Handy–Bessis bounds for the well 0.5x⁶ − x⁵

A particle on the whole line has H = ½p² + V, with V = 0.5x⁶ − x⁵ and ħ = m = 1. Bound the lowest level, E₀.

Bounds, including derived ones, are rounded outwards (lower ones down, upper ones up). Widths come from the printed numbers.

The lowest state has no node, so μₜ = ∫xᵗψ dx are the moments of a positive measure. For a test function h, (H − E)h = R with
  R = −0.5h″ + (0.5x⁶ − x⁵ − E)h.
At E = E₀, ∫Rψ dx = 0. Taking h = xᵗ gives
  0.5μₜ₊₆ − μₜ₊₅ − Eμₜ − 0.5t(t − 1)μₜ₋₂ = 0
With μ₀ = 1, in terms of E, μ₁, μ₂, μ₃ and μ₅,
  μ₆ = 2E + 2μ₅
  μ₇ = 4E + 2Eμ₁ + 4μ₅
  μ₈ = 2 + 8E + 4Eμ₁ + 2Eμ₂ + 8μ₅
  μ₉ = 4 + 16E + 6μ₁ + 8Eμ₁ + 4Eμ₂ + 2Eμ₃ + 16μ₅

Their Hankel matrix must be positive. For instance,
  μ₄μ₆ − μ₅² = 2Eμ₄ + 2μ₄μ₅ − μ₅² ≥ 0
  μ₆μ₈ − μ₇² = 4E − 8E²μ₁ + 4E²μ₂ + 4μ₅ − 4E²μ₁² − 8Eμ₁μ₅ + 4Eμ₂μ₅ ≥ 0
Where that fails, some h has R > 0, which the integral above forbids at E₀. At E = −1,
  h = x⁶ − 3x⁵ − 2x⁴ + 6x³ + 10x² − 18x + 21
  h″ = 30x⁴ − 60x³ − 24x² + 36x + 20
  R = 0.5x¹² − 2.5x¹¹ + 2x¹⁰ + 5x⁹ − x⁸ − 19x⁷ + 29.5x⁶ − 24x⁵ − 17x⁴ + 36x³ + 22x² − 36x + 11
R is positive, with minimum 0.40 at x ≈ 1.63. As h > 0 too, the local energy E + R/h exceeds E, and E₀ > −1 (Barta).
At E = 0.4,
  h = x⁸ − 3x⁷ − 10x⁶ + 10x⁵ + 220x³ + 470x² − 1000x − 1545
  h″ = 56x⁶ − 126x⁵ − 300x⁴ + 200x³ + 1320x + 940
  R = 0.5x¹⁴ − 2.5x¹³ − 2x¹² + 15x¹¹ − 10x¹⁰ + 110x⁹ + 14.6x⁸ − 968.8x⁷ + 203.5x⁶ + 1604x⁵ + 150x⁴ − 188x³ − 188x² − 260x + 148
R is positive, with minimum 1.9 at x ≈ 0.526. Here h changes sign at x ≈ −1.29 and 2.17. Kept only where h < 0, so that hR < 0, the test function is a trial state of energy below E, so E₀ < 0.4.
The table has the best bounds found as more moments are used, each with an exactly checked h. Diagonalization guides the search for E. The interval's width is relative to the first excitation energy, E₁ − E₀ ≈ 1.29.

moments up to | matrix size | E₀ | width | seconds
x⁶ | 4 | ≥ −2.15 | — | 0.03
x⁸ | 5 | ≥ −2.15 | — | 0.03
x¹⁰ | 6 | ≥ −1.57 | — | 0.04
x¹² | 7 | [−0.82, 0.47] | 1.0 | 0.05
x¹⁴ | 8 | [−0.73, 0.18] | 0.71 | 0.06
x¹⁶ | 9 | [−0.62, −0.15] | 0.36 | 0.07
x²⁰ | 11 | [−0.362, −0.24] | 0.095 | 0.09
x²⁴ | 13 | [−0.327, −0.302] | 0.019 | 0.1
x²⁸ | 15 | [−0.3198, −0.3153] | 0.0035 | 0.2
x³² | 17 | [−0.31682, −0.3160] | 6.4×10⁻⁴ | 0.3
x⁴⁰ | 21 | [−0.316595, −0.316571] | 1.9×10⁻⁵ | 0.5

Any positive factor may multiply both the measure and the test function, which changes the recursion. With moments up to x²⁰, and factors scaled to the diagonalized state's size:

factor | E₀ | width
exp(−0.06x²) | [−0.353, −0.24] | 0.088
exp(−0.15x²) | [−0.345, −0.24] | 0.081
exp(−0.4x²) | [−0.361, −0.274] | 0.067
exp(−0.01x⁴) | [−0.343, −0.26] | 0.064
exp(−0.03x⁴) | [−0.329, −0.284] | 0.035
exp(−0.08x⁴) | [−0.324, −0.3149] | 0.0071

With the factor exp(−0.08x⁴),
  R = −0.5h″ + 0.32x³h′ + (0.4488x⁶ − x⁵ + 0.48x² − E)h
  0.4488μₜ₊₆ − μₜ₊₅ + 0.16(2t + 3)μₜ₊₂ − Eμₜ − 0.5t(t − 1)μₜ₋₂ = 0
At E = −0.46,
  h = x⁸ − 3x⁷ − 5x⁶ + 10x⁵ + 14x⁴ − 2x³ + 10x² + 38x + 52
  h′ = 8x⁷ − 21x⁶ − 30x⁵ + 50x⁴ + 56x³ − 6x² + 20x + 38
  h″ = 56x⁶ − 126x⁵ − 150x⁴ + 200x³ + 168x² − 12x + 20
  R = 0.4488x¹⁴ − 2.3464x¹³ + 0.756x¹² + 9.488x¹¹ − 0.6768x¹⁰ − 23.0576x⁹ − 5.052x⁸ + 26.4744x⁷ − 20.3224x⁶ + 12.72x⁵ + 92.64x⁴ − 70.52x³ − 54.44x² + 23.48x + 13.92
R is positive, with minimum 0.66 at x ≈ 0.841. Also h > 0, so E₀ > −0.46.
At E = −0.14,
  h = x⁶ − 4x⁴ − x³ − 2x² − 15x − 10
  h′ = 6x⁵ − 16x³ − 3x² − 4x − 15
  h″ = 30x⁴ − 48x² − 6x − 4
  R = 0.4488x¹² − x¹¹ − 1.7952x¹⁰ + 3.5512x⁹ + 2.5024x⁸ − 4.732x⁷ + 3.612x⁶ + 8.56x⁵ − 17.8x⁴ − 12.14x³ + 18.92x² + 0.9x + 0.6
R is positive, with minimum 0.59 at x ≈ −0.0233. Here h changes sign at x ≈ −0.820 and 2.46, so E₀ < −0.14.

moments up to | E₀ with this factor | width | seconds
x⁶ | ≥ −2.09 | — | 0.02
x⁸ | [−0.89, 1.55] | 1.9 | 0.04
x¹⁰ | [−0.79, 0.32] | 0.86 | 0.04
x¹² | [−0.68, −0.19] | 0.38 | 0.05
x¹⁴ | [−0.42, −0.20] | 0.17 | 0.05
x¹⁶ | [−0.331, −0.26] | 0.055 | 0.07
x²⁰ | [−0.324, −0.3149] | 0.0071 | 0.1
x²⁴ | [−0.31675, −0.3159] | 6.6×10⁻⁴ | 0.1
x²⁸ | [−0.31665, −0.316556] | 7.3×10⁻⁵ | 0.2
x³² | [−0.3165814, −0.3165740] | 5.7×10⁻⁶ | 0.3
x⁴⁰ | [−0.31657911, −0.31657904] | 5.4×10⁻⁸ | 0.6

E₀ is concave in the coefficient of x⁵ in V, with slope ⟨x⁵⟩. The same method gives E₀ ≥ −0.3509486 at −1.005 and E₀ ≥ −0.2836586 at −0.995. The chords to E₀ ≤ −0.31657904 at −1 put ⟨x⁵⟩ in [6.58, 6.88], and diagonalization gives 6.73.

Let E* be the lowest level for V = 0.5x⁶ − 0.5x⁵. With test functions exp(−0.08x⁴) h,
  R = −0.5h″ + 0.32x³h′ + (0.4488x⁶ − 0.5x⁵ + 0.48x² − E)h
  0.4488μₜ₊₆ − 0.5μₜ₊₅ + 0.16(2t + 3)μₜ₊₂ − Eμₜ − 0.5t(t − 1)μₜ₋₂ = 0
  μ₆ = (1250E − 600μ₂ + 625μ₅)/561
  μ₇ = (781250E + 701250Eμ₁ − 375000μ₂ − 561000μ₃ + 390625μ₅)/314721
At E = 0.42,
  h = x⁴ − x³ − 8x² + 4x + 18.6
  h′ = 4x³ − 3x² − 16x + 4
  h″ = 12x² − 6x − 16
  R = 0.4488x¹⁰ − 0.9488x⁹ − 3.0904x⁸ + 5.7952x⁷ + 8.10768x⁶ − 10.74x⁵ − 9.38x⁴ + 3.62x³ + 6.288x² + 1.32x + 0.188
R is positive, with minimum 0.11 at x ≈ −0.122. Also h > 0, so E* > 0.42.
At E = 0.57,
  h = x⁶ + x⁵ − 10x⁴ + 2x³ + 53x² − 18x − 97
  h′ = 6x⁵ + 5x⁴ − 40x³ + 6x² + 106x − 18
  h″ = 30x⁴ + 20x³ − 120x² + 12x + 106
  R = 0.4488x¹² − 0.0512x¹¹ − 4.988x¹⁰ + 5.8976x⁹ + 25.1864x⁸ − 32.4984x⁷ − 52.7036x⁶ + 50.81x⁵ + 50.06x⁴ − 25.54x³ − 16.77x² + 4.26x + 2.29
R is positive, with minimum 0.13 at x ≈ −0.431. Here h changes sign at x ≈ −1.60 and 1.78, so E* < 0.57.
Moments up to x⁴⁰ put E* in [0.51073095, 0.51073097], and E* − E₀ in [0.82730999, 0.82731008].